Ising model on the triangular lattice, with J₁, J₂, J₃, J₄, J₆ and h

The infinite triangular lattice consists of the integer points (x, y), with metric R² = x² + xy + y². Each site has a spin σ = ±1, and H = Σ J σᵢσⱼ − Σ h σᵢ, counting each pair once, with couplings labelled by symmetry class.

class | R² | example | pairs per site
1 | 1 | (0,0) to (1,0) | 3
2 | 3 | (0,0) to (1,1) | 3
3 | 4 | (0,0) to (2,0) | 3
4 | 7 | (0,0) to (2,1) | 6
6 | 12 | (0,0) to (2,2) | 3

Bound the ground-state energy per site, E₀, for (J₁, J₂, J₃, J₄, J₆, h) = (−3, −1, 2, 1, 1, 13), (−6, 1, 1, 1, 1, 8), (6, −1, 1, −1, 1, 18), (10, 7, 4, −3, 3, 107) and (3, −1, −1, 1, 1, 15).

With spatial averages M = ⟨σ⟩ and C = ⟨σᵢσⱼ⟩, the energy per site is E = 3J₁C₁ + 3J₂C₂ + 3J₃C₃ + 6J₄C₄ + 3J₆C₆ − hM. An inequality that holds in every state of a small cluster can be averaged over all the cluster's symmetry images. That makes it a linear constraint on these moments in any configuration, periodic or not. Below, a, b, c, … are the values on a cluster's sites, in order, and brackets give the classes of their pairs. Each step adds a constraint that the last optimum violates, and minimizes E again. The steps were picked from a wider search, with the final certificate known.

For (−3, −1, 2, 1, 1, 13), E = −13M − 9C₁ − 3C₂ + 6C₃ + 6C₄ + 3C₆. Term by term, E ≥ −40 at the moments (M, C₁, C₂, C₃, C₄, C₆) = (1, 1, 1, −1, −1, −1).
On the pair a (0,0), b (2,1) [in class 4], L₁ = ⟨(1−a)(1−b)⟩ = 1 − 2M + C₄ ≥ 0. It was −2 at the last optimum; now linear programming gives E ≥ −28 at (1, 1, 1, −1, 1, −1).
On (0,0), (2,2) [in class 6], L₂ = ⟨(1−a)(1−b)⟩ = 1 − 2M + C₆ ≥ 0. It was −2; now E ≥ −27 at (0, 1, 1, −1, −1, −1).
On the straight row a (0,0), b (1,0), c (2,0) [ab, bc in class 1; ac in 3], ⟨(a−b+c)²⟩ = 3 − 4C₁ + 2C₃ ≥ 1, as the sum is odd, so L₃ = 1 − 2C₁ + C₃ ≥ 0. It was −2; now E ≥ −18 at (0, 0, 1, −1, −1, −1).
On (0,0), (1,1), (2,2) [ab, bc in 2; ac in 6], (a−b+c)² ≥ 1 gives L₄ = 1 − 2C₂ + C₆ ≥ 0. It was −2; now E ≥ −15 at (0, 0, 0, −1, −1, −1).
On (3,0), (0,1), (1,3) [all pairs in class 4], (a+b+c)² ≥ 1 gives L₅ = 1 + 3C₄ ≥ 0. It was −2; now E ≥ −43/3 at (1/3, 0, 1/3, −1, −1/3, −1/3).
On (0,0), (2,0) [in class 3], L₆ = ⟨(1−a)(1−b)⟩ = 1 − 2M + C₃ ≥ 0. It was −2/3; now E ≥ −40/3 at (1/3, 1/3, 1/3, −1/3, −1/3, −1/3).
On the centred triangle a (2,−2), b (−2,0), c (0,0), d (0,2) [ac, bc, cd in 3; ab, ad, bd in 6], ⟨(a+b+c+d−1)²⟩ = 5 − 8M + 6C₃ + 6C₆ ≥ 1, so L₇ = 2 − 4M + 3C₃ + 3C₆ ≥ 0. It was −4/3; now E ≥ −38/3 at (1/3, 5/9, 1/3, 1/9, −1/3, −1/3).
On a (1,−2), b (−2,0), c (0,0), d (0,1) [cd in 1; ac in 2; bc in 3; ab, ad, bd in 4], ⟨(a+b−c+d−1)²⟩ = 5 − 4M − 2C₁ − 2C₂ − 2C₃ + 6C₄ ≥ 1, so L₈ = 2 − 2M − C₁ − C₂ − C₃ + 3C₄ ≥ 0. It was −2/3; now E ≥ −25/2 at (1/2, 1/2, 1/2, 0, 0, 0).
On a (0,0), b (1,0), c (2,0), d (0,2) [ab, bc in 1; bd in 2; ac, ad, cd in 3], ⟨(a−b+c+d−1)²⟩ = 5 − 4M − 4C₁ − 2C₂ + 6C₃ ≥ 1, so L₉ = 2 − 2M − 2C₁ − C₂ + 3C₃ ≥ 0. It was −1/2; now E ≥ −296/25 at (11/25, 13/25, 1/5, 1/25, −3/25, −3/25).
The certificate is E + 296/25 = (24/25)L₁ + (81/50)L₂ + (117/50)L₃ + (23/50)L₇ + (42/25)L₈ + (33/25)L₉, in which no term is negative. From above, a search of periodic cells suggests σ = −1 only at (0,−1), (1,−1), (−1,0), (0,0), (1,0), (−1,1), (0,1), with periods (5,0), (0,5) (25-site 5×5 cell). Per cell 18 of 75, 30 of 75, 36 of 75, 84 of 150 and 42 of 75 pairs are antiparallel, which matches the optimum, so E₀ = −296/25.
Relative to the ordering energy (a uniformly random configuration’s energy minus this one’s), 296/25, the gap went 238%, 136%, 128%, 52%, 27%, 21%, 13%, 7.0%, 5.6%, 0, and dropping one constraint reopens it to 1.4% (L₁), 4.8% (L₂), 18% (L₃), 3.0% (L₇), 7.0% (L₈) or 5.6% (L₉). As C₁ = 13/25 + (3/25)L₁ − (9/25)L₂ − (13/25)L₃ + (3/25)L₇ − (1/25)L₈ + (1/25)L₉, any configuration within ε of E₀ has 13/25 − (2/9)ε ≤ C₁ ≤ 13/25 + (6/23)ε.

For (−6, 1, 1, 1, 1, 8), E = −8M − 18C₁ + 3C₂ + 3C₃ + 6C₄ + 3C₆. With L₁ to L₉, E ≥ −23 at (0, 1, −1, 1, −1/3, −1).
On (0,0), (1,0), (1,1) [ab, bc in 1; ac in 2], (a−b+c)² ≥ 1 gives L₁₀ = 1 − 2C₁ + C₂ ≥ 0. It was −2; now E ≥ −71/5 at (1/5, 3/5, 1/5, 1/5, −1/5, −3/5).
On (2,−2), (−2,0), (0,2) [all pairs in class 6], (a+b+c)² ≥ 1 gives L₁₁ = 1 + 3C₆ ≥ 0. It was −4/5; now E ≥ −127/9 at (1/3, 5/9, 1/9, 1/9, −5/27, −1/3).
On a (1,−1), b (−2,0), c (0,0), d (0,1) [ac, cd in 1; ad in 2; bc in 3; ab, bd in 4], ⟨(a+b−c+d−1)²⟩ = 5 − 4M − 4C₁ + 2C₂ − 2C₃ + 4C₄ ≥ 1, so L₁₂ = 2 − 2M − 2C₁ + C₂ − C₃ + 2C₄ ≥ 0. It was −4/27; now E ≥ −41/3 at (1/3, 2/3, 1/3, 1/3, 0, −1/3).
The certificate is E + 41/3 = L₂ + 6L₃ + (2/3)L₁₁ + 3L₁₂. Take σ = −1 only where y ≡ 0, 1 mod 6 (6-site cell). Per cell 4 of 18, 8 of 18, 8 of 18, 20 of 36 and 12 of 18 pairs are antiparallel, and the moments are (1/3, 5/9, 1/9, 1/9, −1/9, −1/3), so E₀ = −41/3.
Relative to the ordering energy, 41/3, the gap went 68%, 3.9%, 3.3%, 0, and dropping one constraint reopens it to 2.4% (L₂), 8.1% (L₃), 3.9% (L₁₁) or 3.3% (L₁₂). The simpler choice of σ = −1 only where y ≡ 0, 1 mod 5 (5-site cell) has moments (1/5, 7/15, −1/15, −1/15, −1/3, −1/3), so the certificate's nonzero term is L₂ = 4/15, and it lies 4/15 above the lower bound.

For (6, −1, 1, −1, 1, 18), E = −18M + 18C₁ − 3C₂ + 3C₃ − 6C₄ + 3C₆. With L₁ to L₁₂, E ≥ −39 at (1, −1, 1, 1, 1, 1).
On (0,0), (1,0) [in class 1], L₁₃ = ⟨(1−a)(1−b)⟩ = 1 − 2M + C₁ ≥ 0. It was −2; now E ≥ −28 at (0, −1, 2/3, −1, 1, 1/3).
On a (−1,−1), b (0,0), c (1,0), d (0,1) [bc, bd, cd in 1; ab in 2; ac, ad in 4], ⟨(b+c+d−a−1)²⟩ = 5 − 4M + 6C₁ − 2C₂ − 4C₄ ≥ 1, so L₁₄ = 2 − 2M + 3C₁ − C₂ − 2C₄ ≥ 0. It was −11/3; now E ≥ −17 at (0, −1, −1/3, −1, −1/3, 1/3).
On a (1,−1), b (0,0), c (1,0), d (2,0), e (0,1), f (1,1) [ab, ac, bc, be, cd, ce, cf, df, ef in 1; ad, ae, bf, de in 2; af, bd in 3], ⟨(a+b+2c+d+e+f−2)²⟩ = 13 − 28M + 28C₁ + 8C₂ + 4C₃ ≥ 1, so L₁₅ = 3 − 7M + 7C₁ + 2C₂ + C₃ ≥ 0. It was −17/3; now E ≥ −63/5 at (11/25, −3/25, 13/25, −3/25, 3/25, 1/25).
On the straight row a (−1,0), b (0,0), c (1,0), d (2,0) [ab, bc, cd in 1; ac, bd in 3; ad in a further class 5, with R² = 9], ⟨(a+b+c+d−1)²⟩ = 5 − 8M + 6C₁ + 4C₃ + 2C₅ ≥ 1, so 2 − 4M + 3C₁ + 2C₃ + C₅ ≥ 0. On a (2,−2), b (−2,0), c (1,0), d (0,2) [ac, cd in 2; bc in 5; ab, ad, bd in 6], ⟨(a+b−c+d−1)²⟩ = 5 − 4M − 4C₂ + 6C₆ − 2C₅ ≥ 1, so 2 − 2M − 2C₂ + 3C₆ − C₅ ≥ 0. Adding these two cancels C₅ and leaves L₁₆ = 4 − 6M + 3C₁ − 2C₂ + 2C₃ + 3C₆ ≥ 0. It was −4/25; now E ≥ −237/19 at (5/19, −5/19, 11/19, −9/19, 1/19, 3/19).
The certificate is E + 237/19 = (3/19)L₄ + (3/19)L₇ + 3L₁₄ + (18/19)L₁₅ + (15/19)L₁₆. Take σ = −1 only where 2x − 3y ≡ 0, 1, 2, 8, 9, 12, 13 mod 19 (19-site √19×√19 cell). Per cell 36 of 57, 18 of 57, 30 of 57, 48 of 114 and 36 of 57 pairs are antiparallel, and the moments are (5/19, −5/19, 7/19, −1/19, 3/19, −5/19), so E₀ = −237/19.
Relative to the ordering energy, 237/19, the gap went 213%, 124%, 36%, 1.0%, 0, and dropping one constraint reopens it to 0.61% (L₄), 1.5% (L₇), 55% (L₁₄), 36% (L₁₅) or 1.0% (L₁₆). The simpler choice of σ = −1 only where 2x − y ≡ 0, 1, 5, 8 mod 12 (12-site cell) has moments (1/3, −1/9, 2/9, −1/9, 7/18, −1/9), so the certificate's nonzero terms are L₄ = 4/9, L₁₅ = 2/9 and L₁₆ = 2/3, and it lies (3/19)·(4/9) + (18/19)·(2/9) + (15/19)·(2/3) = 46/57 above the lower bound.

For (10, 7, 4, −3, 3, 107), E = −107M + 30C₁ + 21C₂ + 12C₃ − 18C₄ + 9C₆. With L₁ to L₁₆, E ≥ −1375/17 at (11/17, 5/17, −7/17, 5/17, 1, 5/17).
On (0,0), (1,1) [in class 2], L₁₇ = ⟨(1−a)(1−b)⟩ = 1 − 2M + C₂ ≥ 0. It was −12/17; now E ≥ −436/7 at (1/2, 1/14, 0, 0, 17/28, 0).
On (1,0), (3,1), (0,2) [ac in 2; ab, bc in 4], (a−b+c)² ≥ 1 gives L₁₈ = 1 + C₂ − 2C₄ ≥ 0. It was −3/14; now E ≥ −803/13 at (7/13, 1/13, 1/13, 1/13, 7/13, 1/13).
On a (0,0), b (1,0), c (2,0), d (0,1), e (1,1) [ab, ad, bc, bd, be, ce, de in 1; ae, cd in 2; ac in 3], ⟨(a+b+c+d+e−2)²⟩ = 9 − 20M + 14C₁ + 4C₂ + 2C₃ ≥ 1, so L₁₉ = 4 − 10M + 7C₁ + 2C₂ + C₃ ≥ 0. It was −8/13; now E ≥ −303/5 at (3/5, 1/5, 1/5, 1/5, 3/5, 1/5).
On the centred hexagon a (1,0), b (2,0), c (0,1), d (1,1), e (2,1), f (0,2), g (1,2), add these lines, whose means follow the arrows:
  −4(a + b + c + d + e + f + g) → −28M
  ab + ac + ad + bd + be + cd + cf + de + df + dg + eg + fg → 12C₁
  ae + af + bc + bg + cg + ef → 6C₂
  ag + bf + ce → 3C₃
Over 2⁷ states the least sum is −11, so L₂₀ = 11 − 28M + 12C₁ + 6C₂ + 3C₃ ≥ 0. It was −8/5; now E ≥ −409/7 at (5/7, 3/7, 3/7, 3/7, 5/7, 3/7).
The certificate is E + 409/7 = 9L₂ + (111/14)L₆ + (32/7)L₁₄ + 13L₁₇ + (31/7)L₁₈ + (19/14)L₂₀. Take σ = −1 only where 2x − y ≡ 0 mod 7 (7-site √7×√7 cell). Per cell 6 of 21, 6 of 21, 6 of 21, 6 of 42 and 6 of 21 pairs are antiparallel, which matches the optimum, so E₀ = −409/7.
Relative to the ordering energy, 409/7, the gap went 38%, 6.6%, 5.7%, 3.7%, 0, and dropping one constraint reopens it to 8.8% (L₂), 2.3% (L₆), 2.0% (L₁₇), 5.7% (L₁₈) or 3.7% (L₂₀). Dropping just L₁₄ costs nothing. For general couplings the multipliers are 3J₆ on L₂, (24J₃ + 3h − 18J₁ − 18J₂ − 18J₄ − 18J₆)/14 on L₆, (2h − 5J₁ − 12J₂ − 12J₃ − 12J₄ − 12J₆)/7 on L₁₄, h − 4J₁ − 3J₂ − 6J₃ − 3J₄ − 6J₆ on L₁₇, (5J₁ + 12J₂ + 12J₃ − 9J₄ + 12J₆ − 2h)/7 on L₁₈ and (6J₁ + 6J₂ + 6J₃ + 6J₄ + 6J₆ − h)/14 on L₂₀. Varying h alone, the proof holds for 94 ≤ h ≤ 245/2.

For (3, −1, −1, 1, 1, 15), E = −15M + 9C₁ − 3C₂ − 3C₃ + 6C₄ + 3C₆. With L₁ to L₂₀, E ≥ −41/3 at (1/3, −1/3, 1/3, 1, −1/9, −1/3).
On a (0,0), b (1,0), c (0,1), d (2,2) [ab, ac, bc in 1; bd, cd in 4; ad in 6], ⟨(a+b+c+d−1)²⟩ = 5 − 8M + 6C₁ + 4C₄ + 2C₆ ≥ 1, so L₂₁ = 2 − 4M + 3C₁ + 2C₄ + C₆ ≥ 0. It was −8/9; now E ≥ −201/17 at (7/17, −3/17, 9/17, 1, 1/17, 1/17).
On a (0,0), b (1,0), c (0,1), d (2,1), e (1,2) [ab, ac, bc, de in 1; bd, ce in 2; be, cd in 3; ad, ae in 4], ⟨(a+b+c−d−e)²⟩ = 5 + 8C₁ − 4C₂ − 4C₃ − 4C₄ ≥ 1, so L₂₂ = 1 + 2C₁ − C₂ − C₃ − C₄ ≥ 0. It was −16/17; now E ≥ −21/2 at (1/2, 0, 1/2, 1/2, 0, 0).
On a (3,−1), b (0,0), c (1,0), d (0,1), e (2,2) [bc, bd, cd in 1; ac in 2; ab, ad, ae, ce, de in 4; be in 6], ⟨(a+b+c+d+e−2)²⟩ = 9 − 20M + 6C₁ + 2C₂ + 10C₄ + 2C₆ ≥ 1, so L₂₃ = 4 − 10M + 3C₁ + C₂ + 5C₄ + C₆ ≥ 0. It was −1/2; now E ≥ −91/9 at (1/3, −1/27, 1/3, 19/27, −1/9, −1/3).
On a (0,−1), b (−2,0), c (1,0), d (0,1) [cd in 1; ab, ac in 2; ad in 3; bd in 4; bc in 5], ⟨(b+c+d−a−1)²⟩ = 5 − 4M + 2C₁ − 4C₂ − 2C₃ + 2C₄ + 2C₅ ≥ 1, so 2 − 2M + C₁ − 2C₂ − C₃ + C₄ + C₅ ≥ 0. On a (2,−2), b (−2,0), c (1,0), d (0,2) [ac, cd in 2; bc in 5; ab, ad, bd in 6], ⟨(a+b−c+d−1)²⟩ = 5 − 4M − 4C₂ + 6C₆ − 2C₅ ≥ 1, so 2 − 2M − 2C₂ + 3C₆ − C₅ ≥ 0. Adding these two cancels C₅ and leaves L₂₄ = 4 − 4M + C₁ − 4C₂ − C₃ + C₄ + 3C₆ ≥ 0. It was −14/27; now E ≥ −149/15 at (13/45, −1/15, 1/5, 37/45, −7/45, −1/3).
On a (0,−1), b (2,−1), c (−1,0), d (0,0), e (1,0), f (0,1), g (1,1), k (2,1), l (−1,2), m (1,2), add:
  2(be + ef + fl) + ac + ad + cd + gk + gm + km → 12C₁
  −(bd + bg + dl + gl) − 2(ae + cf + ek + fm) → −12C₂
  −(af + ce + em + fk) − 2(ab + bk + cl + lm) → −12C₃
  ak + cm → 2C₆
Over 2¹⁰ states the least sum is −10, so L₂₅ = 5 + 6C₁ − 6C₂ − 6C₃ + C₆ ≥ 0. It was −28/15; now E ≥ −237/25 at (11/25, −3/25, 13/25, 1/5, 1/25, 1/25).
The certificate is E + 237/25 = (3/10)L₁₃ + (21/125)L₁₉ + (27/50)L₂₁ + (114/125)L₂₃ + (9/25)L₂₄ + (117/250)L₂₅. Take σ = −1 only at (−1,−1), (2,−1), (0,0), (1,1), (3,1), (−1,2), (1,3), with periods (5,0), (0,5) (25-site 5×5 cell). Per cell 42 of 75, 18 of 75, 30 of 75, 72 of 150 and 36 of 75 pairs are antiparallel, which matches the optimum, so E₀ = −237/25.
Relative to the ordering energy, 237/25, the gap went 44%, 25%, 11%, 6.7%, 4.8%, 0, and dropping one constraint reopens it to 1.6% (L₂₁), 5.5% (L₂₃), 0.69% (L₂₄) or 4.8% (L₂₅). Dropping just L₁₃ or L₁₉ costs nothing. As C₁ = −3/25 + (6/5)L₁₃ − (26/125)L₁₉ + (19/25)L₂₁ − (34/125)L₂₃ − (4/25)L₂₄ − (1/125)L₂₅, any configuration within ε of E₀ has −3/25 − (26/21)ε ≤ C₁ ≤ −3/25 + 4ε.

The searches whose results were kept took 1 s.